Grand potential of free fermions on the maple-leaf lattice at T = 1/2

The infinite maple-leaf lattice has sites A to F in each cell (r₁,r₂). The bonds are A–B, A–C, A–D, A–E(0,−1), A–F(0,−1), B–C, B–D(−1,0), B–E(−1,0), B–F(0,−1), C–D, C–E(−1,0), C–F, D–E, D–F, E–F and their translates, where a bare letter means cell 0. Spinless fermions hop with the one-particle matrix h, whose elements are −1 on every bond, with site energies 1 on A and −1 on B, C, D, E, F measured from the chemical potential. With Boltzmann's constant 1, bound W = −1/3 − T ln 2 − Ω, where Ω is the grand potential per site.

Bounds are rounded outwards (lower ones down, upper ones up), and the gaps between them come from the printed numbers.

Over h's eigenvalues ε, Ω = ⟨ε⟩/2 − T⟨ln 2cosh(ε/2T)⟩. So W is the mean of g(x) = (1/2) ln cosh(√x) over the spectrum of x = h². As a sum of T ln(1 + x/ν²) over Matsubara frequencies ν, g has derivatives of alternating sign. The largest absolute row sum of h is 6, so x ≤ 36.

Summing the squares in a row of hᵏ gives the diagonal of h²ᵏ.
At A, h²: 6×1² = 6; h⁴: 6² + 6×2² + 8×1² = 68; h⁶: 2×15² + 14² + 2×13² + 2×7² + 6² + 4×5² + 5×3² + 6×2² + 7×1² = 1294.
At B, C and F, h²: 6×1² = 6; h⁴: 6² + 2×4² + 2×3² + 4×2² + 6×1² = 108.
At D and E, h²: 6×1² = 6; h⁴: 6² + 3×4² + 3² + 3×2² + 7×1² = 112.

For k = 0, 1, …, the moments mₖ = ⟨xᵏ⟩ begin 1, 6, 308/3, 2342, 177760/3, 4736488/3, 130508414/3, 3686337820/3. The means of (36 − x)xᵏ begin 30, 340/3, 1354, 75176/3, 1662872/3, 40005154/3.

A Gauss, Radau or Lobatto rule replaces the spectrum by a few weighted nodes with the same moments up to order K, fixing none, one or both ends of x's range as nodes. The others are the roots of a polynomial that is orthogonal under the weight which vanishes at those ends. The rule integrates a Hermite interpolant of g, whose remainder has one sign, so rules with a node at 0 give lower bounds and the others upper bounds.
K = 1: Lobatto gives (5/6) g(0) + (1/6) g(36), so W ≥ 0.442.
   Gauss gives g(6), so W ≤ 0.882.
K = 2: Radau gives (50/77) g(0) + (27/77) g(154/9), so W ≥ 0.603.
   Radau gives (27/29) g(34/9) + (2/29) g(36) ≈ 0.592 + 0.183, so W ≤ 0.775.
K = 3: Lobatto gives 0.5698 g(0) + 0.3944 g(2031/170) + 0.03578 g(36) ≈ 0 + 0.545 + 0.095, so W ≥ 0.640.
   Gauss, from the roots of 300x² − 7767x + 15802, gives 0.82395 g(2.2259) + 0.17605 g(23.664) ≈ 0.3494 + 0.3672, so W ≤ 0.717.
K = 4: Radau, from the roots of 7901x² − 258918x + 1346351, gives 0.4486 g(0) + 0.42889 g(6.4821) + 0.1225 g(26.29) ≈ 0 + 0.3986 + 0.2716, so W ≥ 0.670.
   Radau, from the roots of 62495x² − 1346190x + 2264999, gives 0.7829 g(1.840) + 0.1997 g(19.70) + 0.01736 g(36) ≈ 0.285 + 0.374 + 0.046, so W ≤ 0.705.
K = 5: Lobatto, from the roots of x² − 28.699x + 121.76, gives 0.4002 g(0) + 0.4482 g(5.176) + 0.1425 g(23.52) + 0.009111 g(36) ≈ 0 + 0.357 + 0.296 + 0.024, so W ≥ 0.677.
   Gauss, from the roots of 1812037x³ − 75654666x² + 730101976x − 857190134, gives 0.7063 g(1.359) + 0.2045 g(12.46) + 0.08923 g(27.93) ≈ 0.200 + 0.290 + 0.205, so W ≤ 0.695.

Gaps are relative to the last row's midpoint, W ≈ 0.686, and some odd K are skipped.
K | W ≥ | W ≤ | gap/W
6 | 0.6820 | 0.6911 | 1.3%
7 | 0.6834 | 0.6880 | 0.67%
8 | 0.6850 | 0.6874 | 0.35%
10 | 0.68604 | 0.68668 | 0.093%
12 | 0.68623 | 0.68643 | 0.029%
14 | 0.686293 | 0.686348 | 0.0080%
16 | 0.686307 | 0.686324 | 0.0025%
18 | 0.6863132 | 0.6863180 | 0.00070%
20 | 0.6863147 | 0.6863163 | 0.00023%
These rules and 20 exact moments took 0.4 s. The high-temperature series begins 3/2 − 77/18 + 1171/45 − 37774/189 ≈ −176.6, with growing terms. Over a range of T, K = 8 gives:
T | W ≥ | W ≤
2 | 0.325569 | 0.325570
1 | 0.512601 | 0.512636
1/2 | 0.6850 | 0.6874
1/4 | 0.801 | 0.819
1/8 | 0.863 | 0.901

Now reverse the hopping's sign on the A–D and B–C bonds.
At A, h²: 6×1² = 6; h⁴: 6² + 4×2² + 8×1² = 60; h⁶: 2×13² + 12² + 9² + 2×7² + 6² + 5² + 3×3² + 3×2² + 13×1² = 774.
At B, h²: 6×1² = 6; h⁴: 6² + 2×3² + 4×2² + 6×1² = 76; h⁶: 15² + 2×14² + 2×13² + 9² + 2×7² + 6² + 2×5² + 6×3² + 3×2² + 8×1² = 1294.
At C, h²: 6×1² = 6; h⁴: 6² + 3² + 3×2² + 7×1² = 64; h⁶: 16² + 15² + 10² + 2×9² + 2×7² + 3×5² + 3² + 2×2² + 13×1² = 946.
At D, h²: 6×1² = 6; h⁴: 6² + 2×4² + 3² + 3×2² + 7×1² = 96; h⁶: 2×19² + 18² + 16² + 15² + 9² + 2×7² + 5² + 3×3² + 4×2² + 12×1² = 1786.
At E, h²: 6×1² = 6; h⁴: 6² + 2×4² + 4×2² + 8×1² = 92; h⁶: 2×19² + 18² + 14² + 13² + 2×9² + 6² + 5² + 4×3² + 3×2² + 12×1² = 1694.
At F, h²: 6×1² = 6; h⁴: 6² + 2×4² + 2×3² + 2×2² + 6×1² = 100; h⁶: 22² + 2×19² + 15² + 13² + 12² + 9² + 2×5² + 5×3² + 3×2² + 10×1² = 1942.
The moments become 1, 6, 244/3, 1406, 26976, 1630208/3, …, first differing at m₂. With the same K for both models, it takes K = 4 to prove that this lowers Ω, by W ≥ 0.713 against the old bound, W ≤ 0.705.